Quantum free energy of scalar vibrations on a three-dimensional net with coordination 5, 6 and 7 at T = 1/2

The infinite net has sites A, B and C in each cell (r₁,r₂,r₃). The bonds are A–A(0,0,1), A–B, A–B(0,−1,0), A–C, A–C(0,−1,0), B–B(0,0,1), B–C(−1,0,0), C–C(0,0,1), C–C(0,1,−1) and their translates, where a bare letter means cell 0. Each site has one displacement u, with mass 2 on A and 1 on B, C. Bonds have energy ½κ(u − u′)², with κ = 1 on every bond. With ħ and Boltzmann's constant 1, bound W, the excess of the quantum over the classical free energy per mode.

Bounds are rounded outwards (lower ones down, upper ones up), and the gaps between them come from the printed numbers.

W is the mean of g = T ln(sinh y/y), y = √x, over the eigenvalues x = ω² of D, the matrix of force constants with each row divided by the mass of its site. As a sum of T ln(1 + x/ν²) over Matsubara frequencies ν, g(x) has derivatives of alternating sign. The absolute entries of D map the site weights (1, 1, 3) to (8, 12, 36), at most 12 times as much, so x ≤ 12.

Site A has two springs to mass 2 and four springs to mass 1, so Dᵢᵢ = 3 and (D²)ᵢᵢ = 3² + 2×1/4 + 4×1/2 = 23/2.
Site B has two springs to mass 2 and three springs to mass 1, so Dᵢᵢ = 5 and (D²)ᵢᵢ = 5² + 2×1/2 + 3×1 = 29.
Site C has two springs to mass 2 and five springs to mass 1, so Dᵢᵢ = 7 and (D²)ᵢᵢ = 7² + 2×1/2 + 5×1 = 55.

For k = 0, 1, …, the moments mₖ = ⟨xᵏ⟩ begin 1, 5, 191/6, 469/2, 15201/8, 131655/8, 7186627/48, 22630821/16. The means of (12 − x)xᵏ begin 7, 169/6, 295/2, 7311/8, 50757/8, 2292533/48.

A Gauss, Radau or Lobatto rule replaces the spectrum by a few weighted nodes with the same moments up to order K, fixing none, one or both ends of x's range as nodes. The others are the roots of a polynomial that is orthogonal under the weight which vanishes at those ends. The rule integrates a Hermite interpolant of g, whose remainder has one sign, so rules with a node at 0 give lower bounds and the others upper bounds.
K = 1: Lobatto gives (7/12) g(0) + (5/12) g(12), so W ≥ 0.318.
   Gauss gives g(5), so W ≤ 0.364.
K = 2: Radau gives (41/191) g(0) + (150/191) g(191/30), so W ≥ 0.3526.
   Radau gives (294/335) g(169/42) + (41/335) g(12) ≈ 0.2626 + 0.0935, so W ≤ 0.3561.
K = 3: Lobatto gives 0.13511 g(0) + 0.795279 g(885/169) + 0.0696146 g(12) ≈ 0 + 0.30103 + 0.05317, so W ≥ 0.35420.
   Gauss, from the roots of 246x² − 2712x + 5729, gives 0.59614 g(2.8484) + 0.40386 g(8.1760) ≈ 0.13008 + 0.22461, so W ≤ 0.35469.
K = 4: Radau, from the roots of 22916x² − 293142x + 791577, gives 0.06994 g(0) + 0.653029 g(3.87284) + 0.2770347 g(8.919187) ≈ 0 + 0.1887550 + 0.1657639, so W ≥ 0.354518.
   Radau, from the roots of 34436x² − 322926x + 573777, gives 0.46878 g(2.3817) + 0.497824 g(6.99586) + 0.03340 g(12) ≈ 0.086604 + 0.242467 + 0.025510, so W ≤ 0.354581.
K = 5: Lobatto, from the roots of 255012x² − 2810264x + 6442539, gives 0.04599990 g(0) + 0.5549494 g(3.252383) + 0.3765168 g(7.767742) + 0.02253391 g(12) ≈ 0 + 0.136818 + 0.200519 + 0.017211, so W ≥ 0.354548.
   Gauss, from the roots of 664316x³ − 11457732x² + 55577007x − 68929335, gives 0.331289 g(1.90724) + 0.515176 g(5.56601) + 0.153535 g(9.77416) ≈ 0.049662 + 0.205757 + 0.099139, so W ≤ 0.354558.

Gaps are relative to the last row's midpoint, W ≈ 0.355.
K | W ≥ | W ≤ | gap/W
6 | 0.3545537 | 0.3545553 | 0.00045%
7 | 0.35455431 | 0.35455458 | 7.6×10⁻⁵%
These rules and 16 exact moments took 0.1 s. The Wigner–Kirkwood series begins 5/12 − 191/2160 + 67/1620 − 563/22400 ≈ 0.3445. Over a range of T, K = 7 gives:
T | W ≥ | W ≤
2 | 0.102823 | 0.102824
1 | 0.198405 | 0.198406
1/2 | 0.354554 | 0.354555
1/4 | 0.548353 | 0.548401
1/8 | 0.72494 | 0.72554

The derivatives of √x and ln x alternate too, so the K = 7 rules put the zero-point energy per mode at 1.0708 ≤ ⟨ω⟩/2 ≤ 1.0755. For the classical free energy T⟨ln(ω/T)⟩ they give only the upper bound 0.7066, since the lower rule has a node at ω = 0.